The curvature of the energy in N for the Bose–Hubbard model on a star with three arms

The bonds ⟨ij⟩ are 1–2, 1–3, 1–4. N bosons have H = −Σ t(bᵢ†bⱼ + bⱼ†bᵢ) + Σ U nᵢ(nᵢ − 1)/2. With E(N) the lowest eigenvalue, is G = E(N + 1) + E(N − 1) − 2E(N) positive?
  (a) N = 2; t = 1; U = −2
  (b) N = 2; t = 1; U = 4

Bounds are rounded outwards (lower ones down, upper ones up). Percentages come from the rounded numbers as printed.

(a) Take N = 1. Use the symmetric wavefunction ψ of the N positions, labelled by the sites' occupations. A hop from a site with n bosons then carries a factor n. No off-diagonal element is positive, so by Perron–Frobenius some ground state is nonnegative and has every symmetry. Up to the site permutations (2 3 4) and (2 3), the amplitudes (with their weights) are ψ₁ on 1000 (1), ψ₂ on 0100 (3). The weight w counts the configurations that share an amplitude, times N!/Π nᵢ!. H is symmetric for the squared norm Σ wψ², and ⟨H⟩ = Σ wψ(Hψ)/Σ wψ². On the amplitudes, H acts as
  (Hψ)₁ = −3ψ₂
  (Hψ)₂ = −ψ₁
For any positive ψ, the lowest level is a weighted average of the entry-by-entry ratios Hψ/ψ, as the overlap of ψ with that nonnegative ground state shows. So the least ratio is a lower bound (Barta), while ⟨H⟩ is an upper bound. ψ = (26, 15) gives Hψ = (−45, −26), with ratios of about −1.73, −1.73. The least gives E(1) ≥ −26/15 ≥ −1.7334, and ⟨H⟩ = (−1170 − 1170)/(676 + 675) = −2340/1351 ≤ −1.7320.

Take N = 2. The amplitudes (with their weights) are ψ₁ on 2000 (1), ψ₂ on 1100 (6), ψ₃ on 0200 (3), ψ₄ on 0110 (6). Now
  (Hψ)₁ = −2ψ₁ − 6ψ₂
  (Hψ)₂ = −ψ₁ − ψ₃ − 2ψ₄
  (Hψ)₃ = −2ψ₂ − 2ψ₃
  (Hψ)₄ = −2ψ₂
ψ = (33, 13, 11, 6) gives Hψ = (−144, −56, −48, −26), with ratios of about −4.36, −4.31, −4.36, −4.33. The least gives E(2) ≥ −48/11 ≥ −4.3637, and ⟨H⟩ = (−4752 − 4368 − 1584 − 936)/(1089 + 1014 + 363 + 216) = −1940/447 ≤ −4.3400.

Take N = 3. The amplitudes (with their weights) are ψ₁ on 3000 (1), ψ₂ on 2100 (9), ψ₃ on 1200 (9), ψ₄ on 1110 (18), ψ₅ on 0300 (3), ψ₆ on 0210 (18), ψ₇ on 0111 (6). Now
  (Hψ)₁ = −6ψ₁ − 9ψ₂
  (Hψ)₂ = −ψ₁ − 2ψ₂ − 2ψ₃ − 4ψ₄
  (Hψ)₃ = −2ψ₂ − 2ψ₃ − ψ₅ − 2ψ₆
  (Hψ)₄ = −2ψ₂ − 2ψ₆ − ψ₇
  (Hψ)₅ = −3ψ₃ − 6ψ₅
  (Hψ)₆ = −ψ₃ − 2ψ₄ − 2ψ₆
  (Hψ)₇ = −3ψ₄
ψ = (35, 9, 5, 3, 7, 2, 2) gives Hψ = (−291, −75, −39, −24, −57, −15, −9), with ratios of about −8.31, −8.33, −7.8, −8, −8.14, −7.5, −4.5. The least gives E(3) ≥ −25/3 ≥ −8.3334, and ⟨H⟩ = (−10185 − 6075 − 1755 − 1296 − 1197 − 540 − 108)/(1225 + 729 + 225 + 162 + 147 + 72 + 24) = −5289/646 ≤ −8.1873.

Hence G ≥ −8.3334 − 1.7334 − 2·(−4.34) = −1.3868 and G ≤ −8.1873 − 1.732 − 2·(−4.3637) = −1.1919, a range of 15% of the uncertified numerical value −1.270. So G < 0, and N = 2 minimizes E − μN at no chemical potential μ.

(b) Take N = 1. Up to the site permutations (2 3 4) and (2 3), the amplitudes (with their weights) are ψ₁ on 1000 (1), ψ₂ on 0100 (3). Now
  (Hψ)₁ = −3ψ₂
  (Hψ)₂ = −ψ₁
ψ = (26, 15) gives Hψ = (−45, −26), with ratios of about −1.73, −1.73. The least gives E(1) ≥ −26/15 ≥ −1.7334, and ⟨H⟩ = (−1170 − 1170)/(676 + 675) = −2340/1351 ≤ −1.7320.

Take N = 2. The amplitudes (with their weights) are ψ₁ on 2000 (1), ψ₂ on 1100 (6), ψ₃ on 0200 (3), ψ₄ on 0110 (6). Now
  (Hψ)₁ = 4ψ₁ − 6ψ₂
  (Hψ)₂ = −ψ₁ − ψ₃ − 2ψ₄
  (Hψ)₃ = −2ψ₂ + 4ψ₃
  (Hψ)₄ = −2ψ₂
ψ = (35, 39, 12, 29) gives Hψ = (−94, −105, −30, −78), with ratios of about −2.69, −2.69, −2.5, −2.69. The least gives E(2) ≥ −35/13 ≥ −2.6924, and ⟨H⟩ = (−3290 − 24570 − 1080 − 13572)/(1225 + 9126 + 432 + 5046) ≤ −2.6857.

Take N = 3. The amplitudes (with their weights) are ψ₁ on 3000 (1), ψ₂ on 2100 (9), ψ₃ on 1200 (9), ψ₄ on 1110 (18), ψ₅ on 0300 (3), ψ₆ on 0210 (18), ψ₇ on 0111 (6). Now
  (Hψ)₁ = 12ψ₁ − 9ψ₂
  (Hψ)₂ = −ψ₁ + 4ψ₂ − 2ψ₃ − 4ψ₄
  (Hψ)₃ = −2ψ₂ + 4ψ₃ − ψ₅ − 2ψ₆
  (Hψ)₄ = −2ψ₂ − 2ψ₆ − ψ₇
  (Hψ)₅ = −3ψ₃ + 12ψ₅
  (Hψ)₆ = −ψ₃ − 2ψ₄ + 4ψ₆
  (Hψ)₇ = −3ψ₄
ψ = (17, 28, 12, 39, 3, 13, 38) gives Hψ = (−48, −85, −37, −120, 0, −38, −117), with ratios of about −2.82, −3.04, −3.08, −3.08, 0, −2.92, −3.08. The least gives E(3) ≥ −37/12 ≥ −3.0834, and ⟨H⟩ = (−816 − 21420 − 3996 − 84240 − 8892 − 26676)/(289 + 7056 + 1296 + 27378 + 27 + 3042 + 8664) ≤ −3.0583.

Hence G ≥ −3.0834 − 1.7334 − 2·(−2.6857) = 0.5546 and G ≤ −3.0583 − 1.732 − 2·(−2.6924) = 0.5945, a range of 6.9% of the numerical value 0.581. So G > 0, and at any chemical potential μ strictly between −0.9523 and −0.3977, E − μN is lower at N = 2 than at 1 or 3.